The best order of 9 unequal ions in a linear harmonic trap

9 classical particles move on the x axis: 5 of kind A (charge q = 2, trap energy x²), 2 of kind B (charge q = 3, trap energy 1.5x²) and 2 of kind C (charge q = 9, trap energy 4.5x²). A pair at distance r adds qq′/r. Find the order in the ground state, and enclose its energy E₀.

Bounds, including the cost of other orders, are rounded outwards (lower ones down, upper ones up), and the closest rival's energy down and its slack up. Percentages come from the printed bounds.

Clusters first. Write each trap energy as kx²/2. The k total 34, so Lagrange's identity bounds the trap energy below by Σ_pairs kk′r²/68, and each pair can be minimized alone.
pair | number | energy | best r | minimum
AA | 10 | (1/17)r² + 4/r | 3.24 | 1.8521
AB | 10 | (3/34)r² + 6/r | 3.24 | 2.7781
AC | 10 | (9/34)r² + 18/r | 3.24 | 8.3343
BB | 1 | (9/68)r² + 9/r | 3.24 | 4.1672
BC | 4 | (27/68)r² + 27/r | 3.24 | 12.5015
CC | 1 | (81/68)r² + 81/r | 3.24 | 37.5045
So E₀ ≥ 221.32. The sum of a triple's three such pair energies has the minimum (certified as below) AAA 6.199 (×10), ABA 8.167 (×20), ACA 19.534 (×20), ABB 10.770 (×5), ACB 25.072 (×20), ACC 57.773 (×5), BCB 31.269 (×2), BCC 67.706 (×2). Each pair lies in 7 triples, and dividing the total by 7 gives E₀ ≥ 236.87. The 126 clusters of 4, divided by 21, give 251.74. The 126 clusters of 5, divided by 35, give 263.61.

In a fixed order each pair energy is convex in x′ − x, so it lies above its tangent at trial positions, a constant force qq′/r². The particles then decouple. With G the net force on one from the others, minimizing kx²/2 − Gx gives E ≥ E_trial − Σ (kx − G)²/(2k) for that whole order. Take AAABCCBAA at −4.561, −3.648, −2.874, −2.039, −0.681, 1.174, 2.608, 3.536, 4.473. For each later particle, a row gives the distance, the pair energy and the force on that particle.
A₁ | 0.913, 4.381161, 4.7986 | 1.687, 2.371073, 1.4055 | 2.522, 2.379064, 0.9433 | 3.88, 4.639175, 1.1957 | 5.735, 3.138622, 0.5473 | 7.169, 0.836937, 0.1167 | 8.097, 0.49401, 0.061 | 9.034, 0.442772, 0.049
A₂ | 0.774, 5.167959, 6.6769 | 1.609, 3.729024, 2.3176 | 2.967, 6.066734, 2.0447 | 4.822, 3.732891, 0.7741 | 6.256, 0.959079, 0.1533 | 7.184, 0.556793, 0.0775 | 8.121, 0.49255, 0.0607
A₃ | 0.835, 7.185629, 8.6055 | 2.193, 8.207934, 3.7428 | 4.048, 4.44664, 1.0985 | 5.482, 1.094491, 0.1997 | 6.41, 0.624025, 0.0974 | 7.347, 0.54444, 0.0741
B₄ | 1.358, 19.88218, 14.6408 | 3.213, 8.403361, 2.6154 | 4.647, 1.936733, 0.4168 | 5.575, 1.076233, 0.193 | 6.512, 0.921376, 0.1415
C₅ | 1.855, 43.665768, 23.5395 | 3.289, 8.209182, 2.496 | 4.217, 4.268437, 1.0122 | 5.154, 3.492433, 0.6776
C₆ | 1.434, 18.828452, 13.13 | 2.362, 7.62066, 3.2264 | 3.299, 5.456199, 1.6539
B₇ | 0.928, 6.465517, 6.9672 | 1.865, 3.217158, 1.725
A₈ | 0.937, 4.268943, 4.556
particle | G | kx | slack
A₁ | −9.1171 | −9.122 | 6.0×10⁻⁶
A₂ | −7.3062 | −7.296 | 2.6×10⁻⁵
A₃ | −5.7356 | −5.748 | 3.8×10⁻⁵
B₄ | −6.1411 | −6.117 | 9.7×10⁻⁵
C₅ | −6.1013 | −6.129 | 4.3×10⁻⁵
C₆ | 10.5645 | 10.566 | 1.3×10⁻⁷
B₇ | 7.8203 | 7.824 | 2.3×10⁻⁶
A₈ | 7.0787 | 7.072 | 1.1×10⁻⁵
A₉ | 8.9378 | 8.946 | 1.7×10⁻⁵
The rows' pair energies sum to 18.682814 + 20.70503 + 22.103159 + 32.219883 + 59.63582 + 31.905311 + 9.682675 + 4.268943, and the trap adds 99.609470. The minimum for AAABCCBAA is therefore in [298.81286, 298.81311].

trial for AAABCCBAA | lower | upper | gap/E₀
equal spacing 1.1 from −4.6, matched to the equilibrium | 11 | 323 | 104%
equilibrium rounded to 0.1 | 292.8 | 299.1 | 2.1%
equilibrium rounded to 0.01 | 298.782 | 298.815 | 0.011%
equilibrium rounded to 0.001 | 298.81286 | 298.81311 | 8.4×10⁻⁵%
Measured from the final upper bound, the cluster bounds leave 26%, 21%, 16% and 12%.

The closest rival, AABACCBAA, taken at −4.546, −3.625, −2.73, −1.901, −0.677, 1.176, 2.609, 3.537, 4.473, has the unbalanced forces 0.005, −0.016, 0.009, 0.006, 0.004, −0.025, 0.01, −0.003, 0.005, so it can't go below its energy less its slack, 298.8486 − 0.0002 = 298.8484. Certifying all 384 orders (up to reflection) at their equilibria, in interval arithmetic, took 1.5 s. The table has the lowest 14 and the highest two.
rank | order | spacings | E, at least
1 | AAABCCBAA | 0.91, 0.77, 0.83, 1.36, 1.85, 1.43, 0.93, 0.94 | 298.81309
2 | AABACCBAA | 0.92, 0.90, 0.83, 1.22, 1.85, 1.43, 0.93, 0.94 | 298.8486
3 | AABCACBAA | 0.93, 0.92, 1.42, 1.21, 1.21, 1.42, 0.92, 0.93 | 298.950
4 | AAACCBBAA | 0.93, 0.81, 1.32, 1.86, 1.34, 0.94, 0.90, 0.92 | 298.954
5 | AAAACCBBA | 0.91, 0.77, 0.73, 1.24, 1.85, 1.40, 1.02, 1.08 | 298.972
6 | AAABCCABA | 0.91, 0.77, 0.83, 1.36, 1.85, 1.29, 0.90, 1.08 | 298.984
7 | AABACCABA | 0.92, 0.90, 0.83, 1.22, 1.85, 1.29, 0.90, 1.08 | 299.019
8 | AABCACABA | 0.93, 0.92, 1.42, 1.21, 1.21, 1.28, 0.90, 1.07 | 299.127
9 | AAACBCBAA | 0.93, 0.81, 1.31, 1.33, 1.33, 1.42, 0.92, 0.93 | 299.139
10 | AABCCAABA | 0.94, 0.93, 1.43, 1.85, 1.21, 0.71, 0.86, 1.06 | 299.165
11 | AAACACBBA | 0.93, 0.81, 1.31, 1.22, 1.21, 1.39, 1.02, 1.08 | 299.167
12 | AAACCBABA | 0.93, 0.81, 1.32, 1.86, 1.34, 0.81, 0.86, 1.06 | 299.252
13 | AAACCABBA | 0.93, 0.81, 1.32, 1.86, 1.20, 0.81, 0.98, 1.06 | 299.281
14 | ABACACABA | 1.07, 0.90, 1.28, 1.21, 1.21, 1.28, 0.90, 1.07 | 299.305
383 | CABAAAABC | 1.21, 0.74, 0.68, 0.57, 0.57, 0.58, 0.71, 1.34 | 318.11
384 | CBAAAAABC | 1.34, 0.71, 0.58, 0.57, 0.57, 0.58, 0.71, 1.34 | 318.46
The first equilibrium's energy is at most 298.81310. So 298.81309 ≤ E₀ ≤ 298.81310, and the ground state is AAABCCBAA. Any inequivalent order costs at least 0.035 more, about 0.012% of E₀.